Sum-rule bounds on the π polarizability of p-quinone methide

p-Quinone methide, C₇H₆O, is the planar ring C(O)–CH–CH–C(CH₂)–CH–CH, numbered 1 to 6 in that order, with O7 on C1 and C8 on C4. The ring atoms lie on a circle in the yz plane, with z pointing from its centre to C1 and numbers increasing from +z towards +y, and outside bonds are radial (120° angles within substituents). Its bonds, and their symmetric copies, are C1–C2 = 1.48, C2–C3 = 1.36, C3–C4 = 1.46, C1–O7 = 1.23, C4–C8 = 1.36 and C–H = 1.09 Å. Ĥ is the Coulomb Hamiltonian of 8 π electrons (48 more are frozen) in 8 orbitals: π₁² π₂² π₃² π₄² of Hartree–Fock (RHF) in cc-pVDZ, and the 4 virtual π combinations closest to the STO-3G space. Its rounded integrals define a finite-basis problem, not the continuum one. Energies are in Eh, with totals counted from E(RHF) = −343.420 Eh. The Fock levels are π₁ −0.551 (29% on C1), π₂ −0.477 (29% on C4), π₃ −0.381, π₄ −0.328 (31% on C8), π₅ 0.109 (29% on C8), π₆ 0.250, π₇ 0.301 (30% on C1) and π₈ 0.452. Percentages are uncertified weights of orbitals on atoms and, below, of vectors in excitations i → a of the RHF determinant (only the largest are listed).

ψ is the lowest of 924 ¹A₁ states (in C₂v). An excited state n, at ω above it, has strength s = |⟨n|Z|ψ⟩|², where Z sums the electrons' coordinates. Bound α_zz = 2Σs/ω, and likewise α_yy, in atomic units, from the sums m_k = Σsωᵏ, which are expectation values in ψ, and a sharp floor under ω. Bounds are rounded outwards. Widths are taken from the printed bounds; other table entries, intermediate steps and diagnostics use unrounded values.

Z takes ψ into 923 excited ¹A₁ states, as 62% π₄ → π₅, 16% π₃ → π₆ and 4.5% π₂ → π₇. The lowest (28% π₄² → π₅²) has ω ≥ Δ = 0.281. Both ψ and Δ come from an untimed diagonalization, and are then verified. The sums are m₀ = 10.2098, m₁ = 3.84536, m₂ = 1.53664 and m₃ = 0.664411. Putting every ω at Δ gives Unsöld's α_zz ≤ 2m₀/Δ = 20.420/0.281 ≈ 72.7. The mean is a₁ = m₁/m₀ = 0.37663, so by convexity α_zz ≥ 20.420/0.37663 ≈ 54.2. With the variance b₁² = m₂/m₀ − a₁² ≈ 0.00865, the worst case is a 2×2 matrix with elements a₁, b₁ and a* that has one level at Δ. That needs a* = 0.281 + 0.00865/(0.37663 − 0.281) ≈ 0.3715, so α_zz ≤ 20.420/(0.37663 − 0.00865/0.3715) ≈ 57.8. From m₃ the true element is a₂ ≈ 0.5929, and 20.420/(0.37663 − 0.00865/0.5929) ≈ 56.40 is a lower bound again. In general the sums through m_2k fix k Lanczos steps, and α_zz = 2m₀/(a₁ − b₁²/(a₂ − b₂²/…)). As the derivatives of 1/ω alternate in sign, this is too low when cut off after a_k (Gauss), and too high when closed by the a* that puts a pole at Δ (Radau):
k | a_k | b_k | a* | α_zz ≥ | ≤ | width/middle
1 | 0.3766 | 0.09302 | 0.3715 | 54.2 | 57.8 | 6.4%
2 | 0.5929 | 0.2727 | 0.6168 | 56.40 | 56.99 | 1.0%
3 | 1.005 | 0.3241 | 0.5514 | 56.727 | 56.819 | 0.16%
4 | 1.150 | 0.4275 | 0.5864 | 56.765 | 56.783 | 0.032%

The 4 steps take 2 ms. At k = 2, Gauss puts the rounded strengths 8.98 at 0.342 and 1.23 at 0.627, and Radau 3.71 at 0.281, 6.34 at 0.419 and 0.17 at 0.886. The uncertified spectrum's main lines are 5.85 at 0.313 (79% π₄ → π₅), 0.865 at 0.404 (13% π₃ π₄ → π₅ π₆) and 1.78 at 0.475 (56% π₃ → π₆). Radau's pole at Δ gives 46% of its bound, but the real level only 1.1% of α_zz. The upper side has 37% of the unrounded slack. The oscillator strengths sum to 2m₁ = 7.69, against 8 active electrons.

Y takes ψ into 840 excited ¹B₂ states, as 49% π₃ → π₇, 23% π₂ → π₆ and 11% π₄ → π₆. The lowest (57% π₃ → π₅) has ω ≥ Δ = 0.275. Here m₀ = 1.857, so α_yy ≤ 3.713/0.275 ≈ 13.6, and then:
k | a_k | b_k | a* | α_yy ≥ | ≤ | width/middle
1 | 0.5013 | 0.07642 | 0.3008 | 7.40 | 7.71 | 4.1%
2 | 0.7552 | 0.3631 | 0.5651 | 7.523 | 7.577 | 0.72%
3 | 1.053 | 0.4423 | 0.6757 | 7.546 | 7.559 | 0.17%

By each table's last row, the difference α_zz − α_yy lies in [49.206, 49.237], and its sign is settled at k = 1. At a frequency ν < 0.281, 2/ω becomes 1/(ω − ν) + 1/(ω + ν). At k = 4, the ν² coefficient of α_zz lies in [483.9, 486.8], and α_zz(ν) in:
ν | k = 1 | k = 2 | k = 4
0.084 | [57.0, 62.1] | [59.8, 60.9] | [60.419, 60.464]
0.17 | [68.0, 81.7] | [73.9, 78.2] | [75.94, 76.34]
0.25 | [96.9, 201.0] | [117, 174] | [132, 146]